Casimir inequalities for the spin-(1, 3/2) Heisenberg ladder with second-neighbour leg bonds

Each cell n ∈ ℤ has spins aₙ and bₙ of lengths 1 and 3/2 (ħ = 1), and

H = Σₙ [4 (aₙ·aₙ₊₁ + bₙ·bₙ₊₁) + 3 aₙ·bₙ + aₙ·aₙ₊₂ + bₙ·bₙ₊₂].

Bound the ground-state energy per cell, e, in exact rationals by adding angular momenta.

Bounds and percentage ranges are rounded outwards (lower ends down, upper ends up), but a fraction's decimal after ≈ is rounded to the nearest. The gap and percentages come from the printed bounds.

Averaged over n, let x = ⟨aₙ·aₙ₊₁⟩, y = ⟨bₙ·bₙ₊₁⟩, z = ⟨aₙ·bₙ⟩, u = ⟨aₙ·aₙ₊₂⟩ and v = ⟨bₙ·bₙ₊₂⟩, so that e = 4x + 4y + 3z + u + v. A block here is two groups of spins, with one coupling inside each and one between them. The pairs in a group of total length A add up to [A(A + 1) − Σs(s + 1)]/2, and groups of lengths A ≥ B have a scalar product in [−B(A + 1), AB]. A block's lowest level, averaged over its images under the lattice's symmetries, is a linear inequality on the means, and a linear program combines these.

Single bonds give x ≥ −2, y ≥ −15/4, z ≥ −5/2, u ≥ −2 and v ≥ −15/4, so e ≥ −8 − 15 − 15/2 − 2 − 15/4 = −145/4 = −36.25.

Blocks of three spins:
- With a₁ + a₃ of length 0, 1 or 2, 2 a₂·(a₁ + a₃) + a₁·a₃ is at least 0 − 2 = −2, −4 − 1 = −5 or −6 + 1 = −5, so 4x + u ≥ −5 (the last optimum had −10).
- With b₁ + b₃ of length 0, 1, 2 or 3, 2 b₂·(b₁ + b₃) + b₁·b₃ is at least 0 − 15/4 = −15/4, −5 − 11/4 = −31/4, −9 − 3/4 = −39/4 or −12 + 9/4 = −39/4, so 4y + v ≥ −39/4 (was −75/4).
Then e = (4x + u) + (4y + v) + 3z ≥ −5 − 39/4 − 15/2 = −89/4 = −22.25. An optimal point is x = −1, y = −9/4, z = −5/2, u = −1, v = −3/4.

Blocks of up to four spins:
- a₁·(b₁ + a₂) ≥ −1×(5/2 + 1), so x + z ≥ −7/2.
- With a₂ + a₃ of length 0, 1 or 2, 2 (a₁ + a₄)·(a₂ + a₃) + 3 a₂·a₃ is at least 0 − 6 = −6, −6 − 3 = −9 or −12 + 3 = −9, so 7x + 4u ≥ −9 (was −11).
Then e = (9/4)(x + z) + (1/4)(7x + 4u) + (4y + v) + (3/4)z ≥ −63/8 − 9/4 − 39/4 − 15/8 = −87/4 = −21.75. An optimal point is x = −1, y = −5/2, z = −5/2, u = −1/2, v = 1/4. Such blocks of five or six gain nothing in x, y, z, u and v alone.

Bring in the uncoupled p = ⟨aₙ·bₙ₊₁ + bₙ·aₙ₊₁⟩/2, which must cancel in the end:
- With a₁ + b₂ + a₃ of length ½, 3/2, 5/2 or 7/2, 7 a₂·(a₁ + b₂ + a₃) + 2 (a₁·b₂ + a₁·a₃ + b₂·a₃) is at least −7 − 7 = −14, −35/2 − 4 = −43/2, −49/2 + 1 = −47/2 or −63/2 + 8 = −47/2, so 14x + 7z + 2u + 4p ≥ −47/2.
- With b₁ + a₂ + b₃ of length 0, 1, 2, 3 or 4, 8 b₂·(b₁ + a₂ + b₃) + 3 (b₁·a₂ + b₁·b₃ + a₂·b₃) is at least −57/4, −125/4, −165/4, −177/4 or −177/4, so 16y + 8z + 3v + 6p ≥ −177/4.
- With a₁ + a₃ of length 0, 1 or 2, −4 b₂·(a₁ + a₃) + 3 a₁·a₃ is at least 0 − 6 = −6, −6 − 3 = −9 or −12 + 3 = −9, so 3u − 8p ≥ −9.
- With b₁ + b₃ of length 0, 1, 2 or 3, −3 a₂·(b₁ + b₃) + b₁·b₃ is at least 0 − 15/4 = −15/4, −3 − 11/4 = −23/4, −6 − 3/4 = −27/4 or −9 + 9/4 = −27/4, so v − 6p ≥ −27/4.
Then e = (2/7)(14x + 7z + 2u + 4p) + (1/8)(16y + 8z + 3v + 6p) + (1/2)(4y + v) + (1/7)(3u − 8p) + (1/8)(v − 6p) ≥ −47/7 − 177/32 − 39/8 − 9/7 − 27/32 = −77/4 = −19.25. An optimal point is x = −4/3, y = −21/8, z = −3/2, u = 1/3, v = 3/4, p = 5/4.

All two-group blocks of up to six among nine consecutive spins (ordered a₁, b₁, a₂, …), with 13 unknowns, stay at −77/4. The uncoupled p was picked with hindsight, by trying subsets of the means in this program's certificate.

From above, take products of blocks in which two groups at full length are coupled to their least total spin. The projection theorem gives the moments, and a bond between blocks has their product. Periods of 1, 2, 3 and 4 cells were searched.
- Single spins, repeated every two cells: point a₁, b₂ up and b₁, a₂ down. Then x = −1, y = −9/4, z = −3/2, u = 1 and v = 9/4, so e ≤ −57/4 = −14.25.
- Pairs: nothing lower was found.
- Up to four spins, repeated every four cells: couple a₁ + b₂ + a₃ (spin 7/2) with a₂ to total spin 5/2, pointing up, so that, for example, ⟨a₂·b₂⟩ = −27/14, ⟨a₁·a₂⟩ = −9/7, ⟨bᶻ₂⟩ = 135/98, ⟨aᶻ₁⟩ = 45/49 and ⟨aᶻ₂⟩ = −5/7; couple b₃ + a₄ + b₅ (spin 4) with b₄ to total spin 5/2, pointing down, so that, for example, ⟨a₄·b₄⟩ = −15/8, ⟨b₃·b₄⟩ = −45/16, ⟨aᶻ₄⟩ = −25/28, ⟨bᶻ₃⟩ = −75/56 and ⟨bᶻ₄⟩ = 15/14. Then x = (−2×9/7 − 2×1125/1372)/4 = −2889/2744, y = (−2×10125/5488 − 2×45/16)/4 = −3195/1372, z = (−2×3375/2744 − 27/14 − 15/8)/4 = −17187/10976, u = (1 + 2×125/196 + 2025/2401)/4 = 14977/19208 and v = (5625/3136 + 2×2025/1372 + 9/4)/4 = 153567/87808, so e ≤ −9647167/614656 ≈ −15.6952.

Numerically, locally translation-invariant density matrices on 7 spins certify e ≥ −18.623 (2 s for the best cluster tried), and a matrix-product state of bond dimension 32 certifies e ≤ −18.412 (2 s). The gap between the rational bounds −77/4 and −9647167/614656 is 3.55, about 19% of |e| ≈ 18.412. By the numerical bounds, the rational lower bound's own error is 17 to 24% of that gap.

The matrix-product state has x = −1.2014, y = −2.5880, z = −1.8124, u = 0.6631, v = 1.5188 and p = 1.2951 (uncertified). Its excess over −77/4, which includes its own error, is the sum of each inequality's slack times its multiplier:

inequality | slack | multiplier | product
14x + 7z + 2u + 4p ≥ −47/2 | 0.5002 | 2/7 | 0.1429
16y + 8z + 3v + 6p ≥ −177/4 | 0.6698 | 1/8 | 0.0837
4y + v ≥ −39/4 | 0.9168 | 1/2 | 0.4584
3u − 8p ≥ −9 | 0.6285 | 1/7 | 0.0898
v − 6p ≥ −27/4 | 0.4982 | 1/8 | 0.0623

These products, from the rounded means, add up to 0.8371.

With coupling J on the u and v bonds, e = 4x + 4y + 3z + Ju + Jv. Keep to coupled pairs. Other blocks then matter too, and give v ≤ 9/4, 2x + z ≥ −9/2, 2y + z ≥ −15/2, 5x + 2u ≥ −6, 2y + v ≥ −19/4, z + 2v ≥ −15/2, z + u ≥ −7/2, z + 2u ≥ −9/2, v ≥ −3 and u ≥ −3/2.

J | optimal x, y, z, u, v | e ≥
0 to 1/4 | −3/2, −3, −3/2, 1, 9/4 | −45/2 + (13/4)J
1/4 to 4/13 | −4/3, −17/6, −11/6, 1/3, 19/12 | −133/6 + (23/12)J
4/13 to 2 | −1, −5/2, −5/2, −1/2, 1/4 | −43/2 − (1/4)J
2 to 16/7 | −1, −9/8, −5/2, −1/2, −5/2 | −16 − 3J
16/7 to 36/7 | −5/7, −9/8, −5/2, −1, −5/2 | −104/7 − (7/2)J
36/7 to 16 | −3/7, −7/8, −3/2, −3/2, −3 | −68/7 − (9/2)J